A particle in a polyiamond of 40 triangles

·· ·· ·· ▲A ·· ·· ·· ·· ·· ·· ··
·· ·· ▲B ▼C ▲D ▼E ▲F ·· ▲G ·· ··
·· ▲H ▼I ▲J ▼K ▲L ▼M ▲N ▼O ▲P ··
▲Q ▼R ▲S ▼T ▲U ▼V ▲W ▼X ▲Y ▼Z ▲a
·· ▲b ▼c ▲d ▼e ▲f ▼g ▲h ▼i ·· ··
·· ·· ·· ▼j ▲k ▼l ▲m ▼n ·· ·· ··

These equilateral triangles of side 1 are joined along their common edges. Bound the lowest eigenvalue λ₁ of the continuum −∇² with hard walls. Then enclose the next levels.

Bounds are rounded outwards (lower ones down, upper ones up), and the tabulated levels μ are rounded down. Gaps and ratios come from the printed bounds.

The area is 10√3, so Faber–Krahn gives λ₁ ≥ 1.048. Along the three lattice directions, chord lengths ℓ are at most (6, 5, 5) in W; (6, 5, 4) in T, U, V and X; (5, 5, 4) in I, J, K, L, N, f and g. Each chord costs at least π²/ℓ², |∇ψ|² is 2/3 of the three squared derivatives' sum, and no triangle, listed or not, has a smaller Σ1/ℓ² than the first, so λ₁ ≥ (2π²/3)(1/36 + 1/25 + 1/25) ≥ 0.7091.

Crouzeix–Raviart functions are linear on each triangle and match only at edge midpoints. Their lowest level μ obeys μu = 16u − 4s, where s sums u over the other edges of an edge's two triangles. By Collatz–Wielandt, the largest s/u for any positive u on the 50 inner edges bounds μ from below:

edge | u | s | s/u ≤
AC | 15 | 21 + 34 = 55 | 3.667
BC | 21 | 15 + 29 + 34 = 78 | 3.715
BI | 29 | 21 + 30 + 57 = 108 | 3.725
CD | 34 | 15 + 21 + 30 + 58 = 124 | 3.648
DE | 30 | 34 + 58 + 19 = 111 | 3.700
DK | 58 | 34 + 30 + 73 + 80 = 217 | 3.742
EF | 19 | 30 + 41 = 71 | 3.737
FM | 41 | 19 + 74 + 60 = 153 | 3.732
GO | 18 | 44 + 22 = 66 | 3.667
HI | 30 | 29 + 26 + 57 = 112 | 3.734
HR | 26 | 30 + 19 + 45 = 94 | 3.616
IJ | 57 | 29 + 30 + 73 + 78 = 210 | 3.685
JK | 73 | 58 + 57 + 78 + 80 = 273 | 3.740
JT | 78 | 57 + 73 + 71 + 90 = 291 | 3.731
KL | 80 | 58 + 73 + 74 + 93 = 298 | 3.725
LM | 74 | 41 + 80 + 93 + 60 = 274 | 3.703
LV | 93 | 80 + 74 + 98 + 94 = 346 | 3.721
MN | 60 | 41 + 74 + 44 + 64 = 223 | 3.717
NO | 44 | 18 + 60 + 64 + 22 = 164 | 3.728
NX | 64 | 60 + 44 + 79 + 56 = 239 | 3.735
OP | 22 | 18 + 44 + 19 = 81 | 3.682
PZ | 19 | 22 + 33 + 14 = 69 | 3.632
QR | 19 | 26 + 45 = 71 | 3.737
RS | 45 | 26 + 19 + 71 + 52 = 168 | 3.734
ST | 71 | 78 + 45 + 52 + 90 = 265 | 3.733
Sc | 52 | 45 + 71 + 27 + 49 = 192 | 3.693
TU | 90 | 78 + 71 + 98 + 89 = 336 | 3.734
UV | 98 | 93 + 90 + 89 + 94 = 366 | 3.735
Ue | 89 | 90 + 98 + 67 + 76 = 331 | 3.720
VW | 94 | 93 + 98 + 79 + 81 = 351 | 3.735
WX | 79 | 64 + 94 + 81 + 56 = 295 | 3.735
Wg | 81 | 94 + 79 + 72 + 57 = 302 | 3.729
XY | 56 | 64 + 79 + 33 + 33 = 209 | 3.733
YZ | 33 | 19 + 56 + 33 + 14 = 122 | 3.697
Yi | 33 | 56 + 33 + 32 = 121 | 3.667
Za | 14 | 19 + 33 = 52 | 3.715
bc | 27 | 52 + 49 = 101 | 3.741
cd | 49 | 52 + 27 + 67 + 36 = 182 | 3.715
de | 67 | 89 + 49 + 36 + 76 = 250 | 3.732
dj | 36 | 49 + 67 + 17 = 133 | 3.695
ef | 76 | 89 + 67 + 72 + 54 = 282 | 3.711
fg | 72 | 81 + 76 + 54 + 57 = 268 | 3.723
fl | 54 | 76 + 72 + 26 + 26 = 200 | 3.704
gh | 57 | 81 + 72 + 32 + 28 = 213 | 3.737
hi | 32 | 33 + 57 + 28 = 118 | 3.688
hn | 28 | 57 + 32 + 15 = 104 | 3.715
jk | 17 | 36 + 26 = 62 | 3.648
kl | 26 | 54 + 17 + 26 = 97 | 3.731
lm | 26 | 54 + 26 + 15 = 95 | 3.654
mn | 15 | 28 + 26 = 54 | 3.600

So μ ≥ 16 − 4×217/58 = 30/29, from DK. Liu's bound 1/λ₁ ≤ 1/μ + (0.1893h)² allows for what such functions miss on triangles of side h. With h = 1 it gives λ₁ ≥ 0.9975. From above, take a continuous piecewise linear ψ with these values on the lattice with h = 1/2, where dots lie on the wall:

                 ·
               ·   ·
             ·   2   ·   ·   ·       ·
           ·   4   6   6   4   ·   ·   ·
         ·   5   9  11  10   7   ·   2   ·
       ·   6  11  15  16  14  10   6   3   ·
     ·   4  10  15  18  19  16  12   7   3   ·
   ·   2   7  13  18  20  19  16  10   5   1   ·
 ·   ·   ·   8  14  18  19  17  12   6   ·   ·   ·
       ·   3   8  13  15  15  12   6   ·
     ·   ·   ·   6  10  11   9   6   ·
               ·   4   5   5   4   ·
                 ·   ·   ·   ·   ·

With Σψ² = 7382 and Σψψ′ = 20431 over neighbouring pairs, λ₁ ≤ 32(22146 − 20431)/(22146 + 20431) ≤ 1.289. On finer meshes, the same two methods give:

h | edges | μ | lower | upper | gap/upper | time
1/2 | 220 | 1.177 | 1.164 | 1.279 | 9.0% | 20 ms
1/4 | 920 | 1.2027 | 1.199 | 1.240 | 3.3% | 30 ms
1/8 | 3760 | 1.212 | 1.211 | 1.227 | 1.3% | 0.1 s
1/16 | 15200 | 1.2166 | 1.2163 | 1.2223 | 0.49% | 2.1 s (also bounding λ₂ to λ₉)

The finest mesh also proves λ₂ ≥ ρ = 2.83. For a normalized trial state u of energy Λ < ρ and a field σ with div σ = −Λu, let η² = ∫|σ − ∇u|². Lehmann–Goerisch gives 1/λ₁ ≤ 1/Λ + ρη²/(Λ²(ρ − Λ)).

degree | triangles | η² | lower | upper Λ | gap/upper | time
2 | 160 | 0.0107 | 1.208 | 1.227 | 1.5% | 20 ms
4 | 160 | 0.00266 | 1.2163 | 1.2210 | 0.38% | 40 ms
2 | 260, graded | 0.0015 | 1.2180 | 1.2207 | 0.22% | 20 ms
4 | 360, graded | 1.3×10⁻⁵ | 1.219300 | 1.219323 | 0.0019% | 80 ms

With λ₆ ≥ 6.26 and five trial states of degree 4, the matrix form of the same bound gives:

level | Liu, h = 1/16 | lower | upper | upper over λ₁'s
2 | 2.832 | 2.83701 | 2.83707 | 2.33
3 | 3.207 | 3.21782 | 3.21800 | 2.64
4 | 4.990 | 5.00612 | 5.00663 | 4.11
5 | 5.467 | 5.47644 | 5.47664 | 4.49